Random isotopes in a harmonic Union Jack lattice: the zero-point energy

Atoms of mass 1 on the infinite Union Jack lattice (a square lattice of A sites, with a B site in every square joined to its corners) have one displacement x each. An A site (1/2 of all) has 4 square bonds and 4 diagonal bonds, and a B site has 4 diagonal bonds. A bond costs ½K(x_i − x_j)², with K = 1 (square) and 1 (diagonal). Independently, with probability 1/3, each B atom has its mass multiplied by 1/9.
Bound the quantum ground-state energy per atom, e, with ħ = 1.

Bounds and ranges, including those in percent, are rounded outwards (lower ends down, upper ends up). Gaps and other percentages come from the printed bounds.

Let ξ = 1 or 9 be the factor on a B atom's inverse mass, so that ξ_k = ⟨ξᵏ⟩ = 11/3, 83/3, 731/3, 6563/3. With D the force-constant matrix in mass-weighted coordinates, e = ½ tr √D per atom. This is 1.170992 to 1.171017 if every ξ = 1, and 2.154560 to 2.154614 if every ξ = 9. It is jointly concave in the ξ's and, as a trace norm, jointly convex in their square roots. By Jensen's inequality, the uniform crystal with ξ = 11/3 gives e ≤ 1.61814, and that with ξ = 25/9 = ⟨√ξ⟩² gives e ≥ 1.49611. With Φ the force constants, D has the spectrum of D′ = √Φ M⁻¹ √Φ, which is linear in the ξ's. Raising one ξ lowers D′^(−1/2), and with it the slope of e in any other, so e is also concave in the probability. Two pure domains thus give e ≥ 2/3 × 1.170992 + 1/3 × 2.154560 ≥ 1.49884.

At most μ₀ = 1 mode per atom can have ω > 0. The moments μ_k = tr Dᵏ per atom are sums over closed walks on the atoms. Staying has the weight 8/m on A and 4/m on B, and stepping along a bond −K/m. Using one B atom j times brings a factor ξ_j:
μ₁ = 4 + 2ξ₁ = 34/3
μ₂ = 34 + 4ξ₁ + 8ξ₂ = 270
μ₃ = 304 + 36ξ₁ + 24ξ₂ + 32ξ₃ = 26692/3
μ₄ = 2834 + 304ξ₁ + 208ξ₂ + 20ξ₁² + 128ξ₃ + 128ξ₄ = 2890646/9

Now 2e sums ω over the modes, and μ_k sums ω²ᵏ. By Hölder's inequality, e ≤ ½√(μ₀μ₁) ≤ 1.6833 and e ≥ ½√(μ₁³/μ₂) ≥ 1.1609. Polynomials that are nonnegative for ω ≥ 0 and have no odd power beyond ω, summed over the modes, do better:
(ω − 2)²(ω − 6)²(ω² + 16ω + 76) = ω⁶ − 92ω⁴ + 3760ω² − 12288ω + 10944 ≥ 0, so 24576e ≤ 10944μ₀ + 3760μ₁ − 92μ₂ + μ₃, or e ≤ 1.5306.
ω(ω − 3)²(ω − 6)²(11ω³ + 198ω² + 1251ω + 2916) = 11ω⁸ − 1026ω⁶ + 33291ω⁴ − 539460ω² + 944784ω ≥ 0, so 1889568e ≥ 539460μ₁ − 33291μ₂ + 1026μ₃ − 11μ₄, or e ≥ 1.4399.

Such polynomials with n double roots need the moments up to μ_2n, and the best roots are Gauss nodes. The moments are exact, from an expansion in the fluctuations of ξ with the listed number of terms.
n | μ_2n/μ_(2n−1) | terms | e ≥ | e ≤ | gap/upper bound | seconds from n − 1 to n
2 | 36.1 | 156 | 1.448 | 1.525 | 5.0% | 0.002
3 | 37.1 | 578 | 1.4784 | 1.5045 | 1.7% | 0.003
4 | 37.2 | 2063 | 1.4893 | 1.5028 | 0.90% | 0.004
5 | 37.3 | 7171 | 1.4944 | 1.5008 | 0.43% | 0.01
6 | 37.3 | 24780 | 1.4953 | 1.5000 | 0.31% | 0.04
8 | 37.3 | 275599 | 1.49768 | 1.49942 | 0.12% | 0.6
10 | 37.4 | 2901901 | 1.49828 | 1.49923 | 0.063% | 14
The moments haven't caught up with the lower bound from uniform crystals, and 1.49884 ≤ e ≤ 1.49923.

The random mixture lies at most 0.026% above two pure domains. At other probabilities, with n = 9 or the domains for the lower bound:
probability | μ₁ | μ₂ | e ≥ | e ≤ | excess over domains
0.1 | 7.6 | 113.2 | 1.26934 (domains) | 1.26969 | at most 0.027%
0.25 | 10 | 214 | 1.41688 (domains) | 1.41735 | at most 0.033%
0.5 | 14 | 382 | 1.66277 (domains) | 1.66328 | at most 0.031%
0.75 | 18 | 550 | 1.90866 (domains) | 1.90910 | at most 0.023%
0.9 | 20.4 | 650.8 | 2.05620 (domains) | 2.05655 | at most 0.017%